Symmetry sectors of the t–J model on a pentagon

The bonds ⟨ij⟩ are 1–2, 1–5, 2–3, 3–4, 4–5. N electrons, at most one to a site, hop with amplitude −t and interact by Σ J(Sᵢ·Sⱼ − nᵢnⱼ/4). Enclose the lowest eigenvalue E₀, and find its symmetry, for
  (a) N = 2; t = 1; J = 6
  (b) N = 2; t = 1; J = 2

Bounds are rounded outwards (lower ones down, upper ones up), and the distance from E₀ to the levels of any other sector is rounded down.

(a) Label an empty site 0, and order the creation operators by site, ↑ before ↓. A symmetry relabels them, and reordering gives a sign. Take Sᶻ = 0, which every multiplet has. Split the 20 states by their signs under the site swap (1 2)(3 5) and ↑ ↔ ↓. In a sector, the amplitudes of a few configurations fix the rest, and each row below gives Hψ at one of them.

Sector (+ +), on ↑0↓00, ↑00↓0, ↑000↓, 00↑↓0: [[0, −1, −1, 0], [−1, −1, −1, −1], [−1, −1, 0, 0], [0, −1, 0, 0]]. Each diagonal entry, less the sizes of the rest of its row, gives the start of a Gershgorin disc: −2, −4, −2, −1. So no level is below −4.

Sector (+ −), on ↑↓000, ↑0↓00, ↑00↓0, ↑000↓, 00↑↓0, 00↑0↓: [[−6, −2, 0, 0, 0, 0], [−1, 0, −1, −1, 0, −1], [0, −1, −1, −1, −1, 0], [0, −1, −1, −6, 0, 0], [0, 0, −1, 0, −6, −1], [0, −2, 0, 0, −2, 0]]. Its characteristic polynomial is x⁶ + 19x⁵ + 116x⁴ + 181x³ − 417x² − 864x − 328 = (x² + 8x + 8)(x⁴ + 11x³ + 20x² − 67x − 41). At x = −6.33 − u, x⁴ + 11x³ + 20x² − 67x − 41 is u⁴ + 14.32u³ + 51.5234u² + 12.47…u + 0.00724…, which has no zero for u ≥ 0. The lowest root is −4 − 2√2 ≈ −6.8284.

Sector (− +), on ↑↓000, ↑0↓00, ↑00↓0, ↑000↓, 00↑↓0, 00↑0↓: [[0, −2, 0, 0, 0, 0], [−1, 0, −1, 1, 0, 1], [0, −1, 1, −1, 1, 0], [0, 1, −1, 0, 0, 0], [0, 0, 1, 0, 0, −1], [0, 2, 0, 0, −2, 0]]. Gershgorin's discs start at −2, −4, −2, −2, −2, −4. So no level is below −4.

Sector (− −), on ↑0↓00, ↑00↓0, ↑000↓, 00↑↓0: [[0, −1, 1, 0], [−1, 1, −1, 1], [1, −1, −6, 0], [0, 1, 0, −6]]. Its polynomial is x⁴ + 11x³ + 20x² − 67x − 41. At x = −6.33 − u, it is u⁴ + 14.32u³ + 51.5234u² + 12.47…u + 0.00724…, and at x = −6.32 it has the other sign, about −0.11. So the lowest root lies between −6.33 and −6.32.

So E₀ = −4 − 2√2 ≈ −6.8284, in sector (+ −). Every level of the other sectors is at least 0.49 higher. Under ↑ ↔ ↓, total spin S has the sign (−1)^(N/2 − S), and only S = 0 and 1 occur. The spin is 0.

(b) Split the 20 states by their signs under the site swap (1 2)(3 5) and ↑ ↔ ↓.

Sector (+ +), on ↑0↓00, ↑00↓0, ↑000↓, 00↑↓0: [[0, −1, −1, 0], [−1, −1, −1, −1], [−1, −1, 0, 0], [0, −1, 0, 0]]. Its polynomial is x⁴ + x³ − 4x² + x + 1 = (x − 1)²(x² + 3x + 1). The lowest root is −3/2 − √5/2 ≈ −2.6180.

Sector (+ −), on ↑↓000, ↑0↓00, ↑00↓0, ↑000↓, 00↑↓0, 00↑0↓: [[−2, −2, 0, 0, 0, 0], [−1, 0, −1, −1, 0, −1], [0, −1, −1, −1, −1, 0], [0, −1, −1, −2, 0, 0], [0, 0, −1, 0, −2, −1], [0, −2, 0, 0, −2, 0]]. Its polynomial is x⁶ + 7x⁵ + 8x⁴ − 31x³ − 65x² − 20x = x(x + 4)(x² − 5)(x² + 3x + 1). The factor x² + 3x + 1 first vanishes at −3/2 − √5/2 ≈ −2.62 and x² − 5 first vanishes at −√5 ≈ −2.24. The lowest root is −4.

Sector (− +), on ↑↓000, ↑0↓00, ↑00↓0, ↑000↓, 00↑↓0, 00↑0↓: [[0, −2, 0, 0, 0, 0], [−1, 0, −1, 1, 0, 1], [0, −1, 1, −1, 1, 0], [0, 1, −1, 0, 0, 0], [0, 0, 1, 0, 0, −1], [0, 2, 0, 0, −2, 0]]. Its polynomial is x⁶ − x⁵ − 10x⁴ + 5x³ + 15x² − 6x − 4 = (x − 1)²(x² − 2x − 4)(x² + 3x + 1). The factor x² + 3x + 1 first vanishes at −3/2 − √5/2 ≈ −2.62 and x² − 2x − 4 first vanishes at 1 − √5 ≈ −1.24. The lowest root is −3/2 − √5/2 ≈ −2.6180.

Sector (− −), on ↑0↓00, ↑00↓0, ↑000↓, 00↑↓0: [[0, −1, 1, 0], [−1, 1, −1, 1], [1, −1, −2, 0], [0, 1, 0, −2]]. Its polynomial is x⁴ + 3x³ − 4x² − 15x − 5 = (x² − 5)(x² + 3x + 1). The factor x² + 3x + 1 first vanishes at −3/2 − √5/2 ≈ −2.62 and x² − 5 first vanishes at −√5 ≈ −2.24. The lowest root is −3/2 − √5/2 ≈ −2.6180.

So E₀ = −4, in sector (+ −). Every level of the other sectors is at least 1.38 higher. The spin is 0.